Weighted clusters for a Kitaev–Heisenberg-type model on the martini lattice, K = (−1, −1), J = −0.2

Spins 1/2 with Pauli matrices σ = (X, Y, Z) sit on the infinite martini lattice (a honeycomb lattice with every other site replaced by a triangle). Its 2D cell has four sites (A1 to A3, B), and B(−1,0) is B shifted by (−1,0) cells. Each cell's six bonds form two symmetry classes:
class 1, K₁ = −1: x-bond A1–A3; y-bond A1–A2; z-bond A2–A3 (making triangles)
class 2, K₂ = −1: x-bond A2–B; y-bond A3–B(−1,0); z-bond A1–B(0,−1) (making three-arm stars)
H = Σ K σᵞᵢσᵞⱼ + J Σ σᵢ·σⱼ counts each bond once, with J = −0.2. Here γ is the bond's own axis. Bound the ground-state energy per site, e.

Bounds are rounded outwards (lower ones down, upper ones up). Unless stated otherwise, gaps and percentages come from the printed numbers.

Let k₁, k₂ be the means of ⟨σᵞσᵞ⟩ over each class and c₁, c₂ those of ⟨σ·σ⟩ over each class. Then e = −0.75 k₁ − 0.75 k₂ − 0.15 c₁ − 0.15 c₂. A symmetry that permutes the bonds' axes permutes X, Y and Z with them, by a rotation that includes time reversal if the permutation is odd. One bond is diagonal in Bell states, with levels 1.6, 0.8, −1.2, −1.2. Term by term, e ≥ −(3/2) × 1.2 = −1.8000.

Any state bounds e from above. These repeat a unit along the given cell vectors, perhaps with commuting or disjoint gates on top, so that interval arithmetic can evaluate them on the infinite lattice.
optimized unit | repeated by | e ≤
four unentangled spins | (1,0) (0,1) | −0.8 + 10⁻⁶
four spins with 6 commuting gates exp(−iθSᶻSᶻ), one a bond, in local axes | (1,0) (0,1) | −0.9616
one 12-site cluster | (1,1) (1,−2) | −0.9410
one 12-site cluster joined by three 4-site gates | (1,1) (1,−2) | −0.9712

For Anderson's cluster bound, spread one cell's total couplings, −3 for k₁, −3 for k₂, −0.6 for c₁ and −0.6 for c₂, over the matching terms in a cluster, to make an operator W. Averaged over its symmetry copies, ⟨W⟩ = 4e in the ground state, so e ≥ λ/4 for its lowest eigenvalue λ. The weights can be tuned, and other terms added with weights that cancel over equivalent places, since neither changes that average. These are five of 37 clusters tried with tuned weights, each the best trade-off of bound and simplicity in its size range, except III, picked as a weaker contrast:
I, A1 with its three neighbours and two further sites: A1, B(0,−1), A2, A3, A2(0,−1), A3(1,−1)
II, A1 with its three neighbours and four further sites: A1, B(0,−1), A2, A3, A2(0,−1), A3(1,−1), B, B(−1,0)
III, a 9-site ring: A1, A3, B(−1,0), A2(−1,0), A1(−1,0), B(−1,−1), A3(0,−1), A2(0,−1), B(0,−1)
IV, A1 with its three neighbours and six further sites: A1, B(0,−1), A2, A3, A2(0,−1), A3(1,−1), B, B(−1,0), A1(0,1), A1(−1,1)
V, a class-1 triangle with its three neighbours and six further sites: A1, A2, A3, B, B(−1,0), B(0,−1), A1(0,1), A2(−1,0), A2(0,−1), A3(1,0), A1(−1,1), A3(1,−1)

The table has certified lower bounds on e, with the number of free weights in brackets. The gap is from a row's best bound to the best trial state's energy, relative to that energy's magnitude, 0.9712.
cluster | sites | bonds by class | equal weights | tuned weights | added pair terms | added four-site terms | gap | seconds
I | 6 | 3+3 | −1.0805 | −1.0465 (4) | −1.0393 (11) | −1.0363 (18) | 6.7% | 0.1
II | 8 | 3+5 | −1.0613 | −1.0185 (6) | −1.0104 (24) | not run | 4.0% | 0.4
III | 9 | 3+6 | −1.2372 | none free | −1.1958 (1) | none free | 23% | 0.2
IV | 10 | 3+7 | −1.0895 | −1.0158 (8) | −1.0069 (44) | not run | 3.7% | 3
V | 12 | 3+9 | −1.0516 | −1.0032 (2) | −0.9953 (7) | not run | 2.5% | 5
On V, tuned weights close 60% of the gap from −1.0516 and added pair terms 9.8%. The 8 sites of II beat the 9 of III by 0.1854.

Number the sites of V from 1 to 12. Each row's terms share its weight evenly.
for | terms | equal weight | mean in a ground state of that W | tuned weight
k₁ | 1–2, 1–3, 2–3 | −3 | 0.549 | −3
k₂ | 1–6, 2–4, 3–5 | −1 | 0.263 | −1.9
k₂ | 4–7, 4–10, 5–8, 5–11, 6–9, 6–12 | −2 | 0.663 | −1.1
c₁ | 1–2, 1–3, 2–3 | −0.6 | 0.754 | −0.6
c₂ | 1–6, 2–4, 3–5 | −0.2 | 0.768 | −0.3
c₂ | 4–7, 4–10, 5–8, 5–11, 6–9, 6–12 | −0.4 | 0.913 | −0.3
Equal weights let k₂ be 0.263 on 1–6 but 0.663 on the equivalent 4–7. Tuning gives these two terms the weights −0.63 and −0.18, and both means become 0.520 in a mixture of the tuned W's lowest states. With these rounded weights, interval Cholesky factorization proves W ≥ −4.0129, so e ≥ −1.0033. The table's −1.0032 comes from a separate certificate, with the weights tuned to seven decimals.

That optimum still tells apart operators that the lattice makes equivalent. Added terms equalize the sets (a) and (b) in turn, each the best of up to four tried, using four of the five further free weights.
set | added terms | mean just before its turn | weight
(a) | X₁X₉, X₃X₈, Y₁Y₁₂, Y₂Y₁₀, Z₂Z₇, Z₃Z₁₁ | 0.341 | 0.36
(a) | X₂X₁₀, X₂X₇, Y₃Y₈, Y₃Y₁₁, Z₁Z₉, Z₁Z₁₂ | 0.146 | −0.38
(a) | X₉X₁₂, X₈X₁₁, Y₇Y₁₀, Y₉Y₁₂, Z₇Z₁₀, Z₈Z₁₁ | 0.322 | 0.02
(b) | X₁X₆, X₃X₅, Y₁Y₆, Y₂Y₄, Z₂Z₄, Z₃Z₅ | 0.137 | −0.03
(b) | X₄X₇, X₄X₁₀, Y₅Y₈, Y₅Y₁₁, Z₆Z₉, Z₆Z₁₂ | 0.208 | 0.13
(b) | X₅X₁₁, X₆X₁₂, Y₄Y₇, Y₆Y₉, Z₅Z₈, Z₄Z₁₀ | 0.065 | −0.1
The six earlier weights are now −3, −1.65, −1.35, −0.6, −0.68, 0.08. With this rounding, W ≥ −3.9817, so e ≥ −0.9955, a gain of 0.0078. With unrounded weights, the two steps bring 76% and 24% of the gain. The table's −0.9953 comes from a separate certificate, with all seven free weights tuned to seven decimals.

The best lower bound is the table's entry for V with added pair terms, whose certificate isn't printed. So −0.9953 ≤ e ≤ −0.9712, which is 0.1712 to 0.1953 below the unentangled state's −0.8. Diagonalizing 16 sites with periods (2,−2) (1,1) gives an uncertified −0.9753.
uncertified mean | optimum of cluster V | best trial state | difference × coefficient in e
k₁ | 0.4958 | 0.4735 | 0.0167
k₂ | 0.5188 | 0.4891 | 0.0223
c₁ | 0.7724 | 0.8154 | −0.0065
c₂ | 0.7896 | 0.8462 | −0.0085
The last column adds up to 0.0240, which differs from cluster V's gap of 0.0241 owing to rounding.

Retuning cluster IV, without added terms, at other values of J gives these bounds, beside its uncertified means:
J | e ≥ | k₁ | k₂ | c₁ | c₂
−0.8 | −1.8186 | 0.42 | 0.49 | 0.95 | 0.94
−0.6 | −1.5388 | 0.44 | 0.51 | 0.92 | 0.92
−0.4 | −1.2680 | 0.46 | 0.52 | 0.88 | 0.88
0 | −0.8070 | 0.52 | 0.56 | 0.52 | 0.58
0.2 | −0.7087 | 0.47 | 0.53 | 0.09 | 0.20
0.6 | −0.8147 | 0.28 | 0.16 | −0.42 | −0.66
Used as a trial state at another J, the original ground state has energy e + (0.75 c₁ + 0.75 c₂)(J + 0.2), which can't be below that row's bound. Since e ≤ −0.9712, J = 0 gives 0.75 c₁ + 0.75 c₂ ≥ (−0.8070 + 0.9712)/0.2 ≥ 0.821 and J = −0.8 gives 0.75 c₁ + 0.75 c₂ ≤ (−1.8186 + 0.9712)/(−0.6) ≤ 1.413.